15 free fermions in a floor plan of eleven rectangles

A B · · ·
C D E F G
H I J K ·

The lettered columns are 2, 1, 2, 1 and 2 wide, and the rows, from the top, 2, 2 and 2 high. Spinless fermions fill the lowest 15 levels λₙ of the continuum −∇² in their union, which has hard walls. Bound each level and the total energy. Is Weyl's two-term formula a bound?

Bounds are rounded outwards (lower ones down, upper ones up). Gaps and percentages come from the printed numbers.

With area 34, the Li–Yau bound on the sum is 2π×15²/34 ≥ 41.57. Cutting the region into rectangles, and freeing each side that isn't entirely wall, lowers every level. A rectangle's levels are π² times the sum of (half-waves/length)² along x and y:

piece | size | hard on | levels/π²
ABCDHI | 3×6 | left, bottom, top | (1/6)² + (1/6)² = 1/18; (1/6)² + (1/3)² = 5/36; (1/6)² + (1/2)² = 5/18; (1/2)² + (1/6)² = 5/18; (1/2)² + (1/3)² = 13/36; (1/6)² + (2/3)² = 17/36; (1/2)² + (1/2)² = 1/2; too high: (1/2)² + (2/3)² = 25/36
EFJK | 3×4 | bottom, top | 0 + (1/4)² = 1/16; (1/3)² + (1/4)² = 25/144; 0 + (1/2)² = 1/4; (1/3)² + (1/2)² = 13/36; (2/3)² + (1/4)² = 73/144; 0 + (3/4)² = 9/16; (1/3)² + (3/4)² = 97/144; too high: (2/3)² + (1/2)² = 25/36
G | 2×2 | right, bottom, top | (1/4)² + (1/2)² = 5/16; too high: (3/4)² + (1/2)² = 13/16

Hard partitions raise every level:

piece | size | levels/π²
AB | 3×2 | (1/3)² + (1/2)² = 13/36; (2/3)² + (1/2)² = 25/36; too high: (1/3)² + 1 = 10/9
CDEFHIJK | 6×4 | (1/6)² + (1/4)² = 13/144; (1/3)² + (1/4)² = 25/144; (1/6)² + (1/2)² = 5/18; (1/2)² + (1/4)² = 5/16; (1/3)² + (1/2)² = 13/36; (1/2)² + (1/2)² = 1/2; (2/3)² + (1/4)² = 73/144; (1/6)² + (3/4)² = 85/144; (1/3)² + (3/4)² = 97/144; (2/3)² + (1/2)² = 25/36; (5/6)² + (1/4)² = 109/144; (1/2)² + (3/4)² = 13/16; too high: (5/6)² + (1/2)² = 17/18
G | 2×2 | (1/2)² + (1/2)² = 1/2; too high: (1/2)² + 1 = 5/4

Crouzeix–Raviart levels μₙ on triangles of diameter at most h give 1/λₙ ≤ 1/μₙ + (0.1893h)² (Liu). This proves λ₁₇ ≥ 8.25, which lets the Lehmann–Goerisch method turn 16 piecewise polynomial Ritz functions into lower bounds. Level by level, there are four lower bounds and two upper ones:

n | ≥ cut | ≥ enclosing 8×6 box | ≥ Liu | ≥ Lehmann | ≤ Ritz | ≤ partitioned
1 | 0.548 | 0.428 | 0.782 | 0.78565 | 0.78566 | 0.892
2 | 0.616 | 0.891 | 1.441 | 1.44718 | 1.44719 | 1.714
3 | 1.370 | 1.250 | 1.967 | 1.97562 | 1.97564 | 2.742
4 | 1.713 | 1.662 | 2.687 | 2.70507 | 2.70508 | 3.085
5 | 2.467 | 1.713 | 2.815 | 2.83097 | 2.83098 | 3.565
6 | 2.741 | 2.484 | 3.393 | 3.41147 | 3.41148 | 3.565
7 | 2.741 | 2.621 | 3.774 | 3.79605 | 3.79606 | 4.935
8 | 3.084 | 2.741 | 4.463 | 4.50275 | 4.50278 | 4.935
9 | 3.564 | 3.084 | 4.885 | 4.92308 | 4.92310 | 5.004
10 | 3.564 | 3.564 | 5.096 | 5.14620 | 5.14623 | 5.826
11 | 4.660 | 3.855 | 5.607 | 5.65600 | 5.65604 | 6.649
12 | 4.934 | 4.129 | 6.127 | 6.19100 | 6.19103 | 6.854
13 | 5.003 | 4.540 | 6.434 | 6.49772 | 6.49776 | 6.854
14 | 5.551 | 4.934 | 7.028 | 7.11369 | 7.11383 | 7.471
15 | 6.648 | 4.951 | 7.286 | 7.37455 | 7.37484 | 8.020

Below, bracketing sums the cut and partitioned columns, and the finer Liu row and the last row sum theirs. The other rows are separate runs. Rows with a polynomial degree use Lehmann–Goerisch and Ritz, on meshes that are plain or graded towards the re-entrant corners. Liu's totals are compared with the last upper bound.

method | size | total ≥ | total ≤ | gap/upper | time
bracketing | 3 and 3 pieces | 49.2 | 72.2 | 32% | –
Liu, h = 0.71 | 440 edges | 56.70 | – | 12% | 70 ms
Liu, h = 0.18 | 7376 edges | 63.78 | – | 0.90% | 1.4 s
degree 2 | 129 functions | no bound, as Ritz value 16 is 8.451 | 66.87 | – | 10 ms
degree 3 | 310 functions | 63.3 | 64.6 | 2.0% | 40 ms
degree 3, graded | 514 functions | 63.85 | 64.45 | 0.93% | 60 ms
degree 5, graded | 2066 functions | 64.35700 | 64.35770 | 0.0011% | 0.2 s

With perimeter 28, Weyl's (34λ − 28√λ)/(4π) = n − 1/2 gives 1.01, 1.59, 2.12, 2.63, 3.12, 3.59, 4.06, 4.52, 4.98, 5.43, 5.88, 6.32, 6.76, 7.20, 7.63. It is over 0.6% too high for n = 1, 2, 3, 5, 6, 7, 9, 10, 11, 12, 13, 14 and 15 and over 0.6% too low for n = 4, so it bounds the levels from neither side. Its total is 66.8.